Randomly cut springs in a harmonic three-leg ladder: the zero-point energy

Atoms of mass 1 on the infinite three-leg ladder (A sites on the middle leg, B sites on the outer two) have one displacement x each. An A site (1/3 of all) has 2 middle bonds and 2 rung bonds, and a B site has 2 outer bonds and 1 rung bond. A bond costs ½K(x_i − x_j)², with K = 4 (middle), 2 (outer) and 1 (rung), and each site has a tether 2x². Independently, with probability 1/3, each rung bond is removed.
Bound the quantum ground-state energy per atom, e, with ħ = 1.

Bounds and ranges, including those in percent, are rounded outwards (lower ends down, upper ends up). Gaps and other percentages come from the printed bounds.

Let ξ = 1 or 0 be the factor on a rung bond's stiffness, so that ξ_k = ⟨ξᵏ⟩ = 2/3 for every k ≥ 1. With D the force-constant matrix in mass-weighted coordinates, e = ½ tr √D per atom. This is 1.593791 to 1.593792 if every ξ = 1, and 1.486307 to 1.486308 if every ξ = 0. It is jointly concave in the ξ's and, as a trace norm, jointly convex in their square roots. By Jensen's inequality, the uniform crystal with ξ = 2/3 gives e ≤ 1.5596, and that with ξ = 4/9 = ⟨√ξ⟩² gives e ≥ 1.5359. Raising one ξ lowers D^(−1/2), and with it the slope of e in any other, so e is also concave in the probability. Two pure domains thus give e ≥ 2/3 × 1.593791 + 1/3 × 1.486307 ≥ 1.5579.

At most μ₀ = 1 mode per atom can have ω > 0. The moments μ_k = tr Dᵏ per atom are sums over closed walks on the springs. Staying on one has the weight K(1/m_i + 1/m_j), and stepping to another at the same atom ±K/m (a tether is a spring with one end fixed). Using one rung bond j times brings a factor ξ_j:
μ₁ = 28/3 + (4/3)ξ₁ = 92/9
μ₂ = 320/3 + (80/3)ξ₁ + (8/3)ξ₂ + (2/3)ξ₁² = 3416/27
μ₃ = 4288/3 + 496ξ₁ + 80ξ₂ + 24ξ₁² + (16/3)ξ₃ + 4ξ₁ξ₂ = 5488/3
μ₄ = 64448/3 + (28672/3)ξ₁ + 1856ξ₂ + 800ξ₁² + (640/3)ξ₃ + (544/3)ξ₁ξ₂ + (32/3)ξ₄ + (32/3)ξ₁ξ₃ + 6ξ₂² = 267160/9

Now 2e sums ω over the modes, and μ_k sums ω²ᵏ. By Hölder's inequality, e ≤ ½√(μ₀μ₁) ≤ 1.5987 and e ≥ ½√(μ₁³/μ₂) ≥ 1.4528. Polynomials that are nonnegative for ω ≥ 0 and have no odd power beyond ω, summed over the modes, do better:
(ω − 3)²(ω − 4)²(ω² + 14ω + 61) = ω⁶ − 62ω⁴ + 2245ω² − 8232ω + 8784 ≥ 0, so 16464e ≤ 8784μ₀ + 2245μ₁ − 62μ₂ + μ₃, or e ≤ 1.5621.
ω(ω − 3)²(ω − 4)²(61ω³ + 854ω² + 4309ω + 8232) = 61ω⁸ − 3194ω⁶ + 64621ω⁴ − 762480ω² + 1185408ω ≥ 0, so 2370816e ≥ 762480μ₁ − 64621μ₂ + 3194μ₃ − 61μ₄, or e ≥ 1.5398.

Such polynomials with n double roots need the moments up to μ_2n, and the best roots are Gauss nodes. The moments are exact, from an expansion in the fluctuations of ξ with the listed number of terms.
n | μ_2n/μ_(2n−1) | terms | e ≥ | e ≤ | gap/upper bound | seconds from n − 1 to n
2 | 16.2 | 60 | 1.5435 | 1.5611 | 1.1% | 0.002
3 | 18.6 | 186 | 1.55662 | 1.55854 | 0.12% | 0.003
4 | 19.8 | 516 | 1.55806 | 1.55837 | 0.020% | 0.003
5 | 20.3 | 1314 | 1.558309 | 1.558350 | 0.0026% | 0.006
6 | 20.6 | 3206 | 1.558340 | 1.558348 | 0.00051% | 0.01
In all, 1.558340 ≤ e ≤ 1.558348.

The random mixture lies 0.024% to 0.025% above two pure domains. At other probabilities, with n = 13:
probability | μ₁ | μ₂ | e ≥ | e ≤ | excess over domains
0.1 | 158/15 | 20041/150 | 1.583196 | 1.583197 | 0.009% to 0.010%
0.25 | 31/3 | 3097/24 | 1.567242 | 1.567243 | 0.020% to 0.021%
0.5 | 10 | 121.5 | 1.540485 | 1.540486 | 0.028% to 0.029%
0.75 | 29/3 | 2737/24 | 1.513511 | 1.513512 | 0.021% to 0.023%
0.9 | 142/15 | 16441/150 | 1.497217 | 1.497218 | 0.010% to 0.011%